Band minimum with Rashba spin–orbit coupling, in an oblique lattice with plane group p2

A spin-½ particle in the infinite plane has H = p² + p₁σy − p₂σx + V, where p₁ and p₂ are the components of −i∇ along ∇x and across it (on the side of ∇y), and

V = −0.6 C₁ + 0.2 C₂
C₁ = cos x
C₂ = cos(x − y)

The coordinates are the phases bᵢ·r of the cell's reciprocal basis, so ∇² = ∂x² + 0.5∂x∂y + 1.25∂y², with energies in units of ħ²b₁²/2m. Reciprocal vectors G = (h, j) have integer entries, and |G|² = h² + 0.5hj + 1.25j². Bound its least energy E₁ over all Bloch vectors. Γ is the point k = 0.

Bounds are rounded outwards (lower ones down, upper ones up), and squared distances are rounded up. Percentages come from the printed numbers.

Term by term, V ≥ v = −(0.6×1 + 0.2×1) = −0.8. First bound E₀, the least energy of p² + V, whose eigenfunction is positive and so fully symmetric.

function | t = p² | mean square
f₁ = 1 | 0 | 1
f₂ = cos x | 1 | 1/2
f₃ = cos y | 1.25 | 1/2
f₄ = cos(x − y) | 1.75 | 1/2
f₅ = cos 2x | 4 | 1/2
f₆ = cos(2x − y) | 4.25 | 1/2

C₁f₁ = f₂
C₂f₁ = f₄
Vf₁ = −0.6 f₂ + 0.2 f₄
C₁f₂ = (1/2) f₁ + (1/2) f₅
C₂f₂ = (1/2) f₃ + (1/2) f₆
Vf₂ = −0.3 f₁ + 0.1 f₃ − 0.3 f₅ + 0.1 f₆

Orthogonal to f₁ and f₂, p² + V ≥ t + v ≥ 1.25 − 0.8 = 0.45. So E = −0.177 is a lower bound if the Schur complement of p² + V − E on f₁ and f₂ is nonnegative. Each other function lowers that by at most the product of its couplings over t + v − E, which leaves [[a, b], [b, c]], with
a = 0.177 − 0.02/1.127 ≥ 0.1592
c = 0.5885 − 0.005/0.627 − 0.045/3.377 − 0.005/3.627 ≥ 0.5658
b = −0.3
As a > 0 and ac ≥ b², E₀ ≥ −0.177. From above, f₁ + u f₂ has energy (−0.6 u + 0.5 u²)/(1 + 0.5 u²), and u = 0.52 gives E₀ ≤ −0.155. More functions give −0.1707 ≤ E₀ ≤ −0.1706.

Without V the least energy is min [p² − |p|] = −0.25, so E₁ ≥ −1.050. Multiplying the minimizing spinor plane wave by that eigenfunction gives E₁ ≤ E₀ − 0.25 ≤ −0.420. Completing squares, H = (p₁ + 0.5σy)² + (p₂ − 0.5σx)² − 0.5 + V. A gauge field, even a matrix one, can't bring the kinetic energy below that of the spinor's modulus, so this diamagnetic inequality gives E₁ ≥ E₀ − 0.5 ≥ −0.671. Or give a share s of p² to the spin terms and the rest to V, and add the two parts' least energies. These rows include the best of s = 0.1, 0.2, …, 0.9:

s | spin part ≥ | lattice part ≥ | E₁ ≥
0.5 | −0.500 | −0.279 | −0.779
0.7 | −0.358 | −0.364 | −0.722
0.9 | −0.278 | −0.526 | −0.804

V's symmetries, with the spin turned to match, and time reversal leave 1/2 of the zone, a polygon with corners (5/38, −10/19), (−5/38, 10/19), (23/38, −8/19), (15/38, 8/19) and (15/38, −11/19). Keep 82 spinor waves, and use H ≥ p² − |p| − 0.8 on the rest, with |p| ≥ |G| − max |k|, in a Schur complement at energy 0.5, to get a lower matrix. Cut the domain into cells, and let μ be the lower matrix's least eigenvalue at k, which is at most the lowest band there. For any point c, μ − |k − c|² is concave in k, so its least value at the corners bounds the whole cell. With rounded entries, eight triangles give E₁ ≥ −0.590:

corners | μ there | c | squared distance to c | least difference
(0, 0), (−5/38, 10/19), (15/76, 4/19) | −0.369, −0.510, −0.491 | (0, 0.38) | 0.181, 0.035, 0.059 | −0.550
(5/38, −10/19), (0, 0), (5/19, −1/19) | −0.510, −0.369, −0.429 | (0.18, −0.35) | 0.046, 0.155, 0.130 | −0.559
(5/38, −10/19), (23/38, −8/19), (5/19, −1/19) | −0.510, −0.524, −0.429 | (0.35, −0.42) | 0.074, 0.066, 0.161 | −0.590
(5/38, −10/19), (23/38, −8/19), (15/38, −11/19) | −0.510, −0.524, −0.524 | (0.38, −0.47) | 0.073, 0.060, 0.015 | −0.584
(15/76, 4/19), (−5/38, 10/19), (15/38, 8/19) | −0.491, −0.510, −0.524 | (0.15, 0.47) | 0.081, 0.076, 0.057 | −0.586
(5/19, −1/19), (0, 0), (15/38, 8/19) | −0.429, −0.369, −0.524 | (0.26, 0.28) | 0.138, 0.202, 0.053 | −0.577
(5/19, −1/19), (1/2, 0), (15/38, 8/19) | −0.429, −0.432, −0.524 | (0.35, 0.25) | 0.136, 0.082, 0.043 | −0.567
(5/19, −1/19), (23/38, −8/19), (1/2, 0) | −0.429, −0.524, −0.432 | (0.53, −0.3) | 0.115, 0.020, 0.109 | −0.544

Ritz's value at about (0.400, 0.360), found by the bisection below, gives E₁ ≤ −0.526565. The slack is the distance to the best upper bound, as a share of E₀ − E₁ ≈ 0.356. Now bisect the worst cell repeatedly, each half keeping its parent's bound if that is better. Here the corner values and distances aren't rounded.

method | E₁ ≥ | slack | time
diamagnetic | −0.671 | 41% | –
sharing, s = 0.7 | −0.722 | 55% | –
three triangles | −0.860 | 94% | 17 ms
eight triangles | −0.587 | 17% | 72 ms
30 triangles | −0.5336 | 2.0% | 0.2 s
120 triangles | −0.526570 | 0.0014% | 1.2 s

So −0.526570 ≤ E₁ ≤ −0.526565. At Γ the band is at least −0.369, so the minimum isn't there. The spin terms gain between 1.42 and 1.43 times what they do without V. At other couplings:

spin–orbit terms times | E₀ − E₁ | without V | a near-best k
0.5 | [0.088, 0.089] | 0.063 | (−0.04, 0.22)
1 | [0.355, 0.356] | 0.250 | (0.40, 0.36)
1.5 | [0.732, 0.733] | 0.563 | (0.35, −0.43)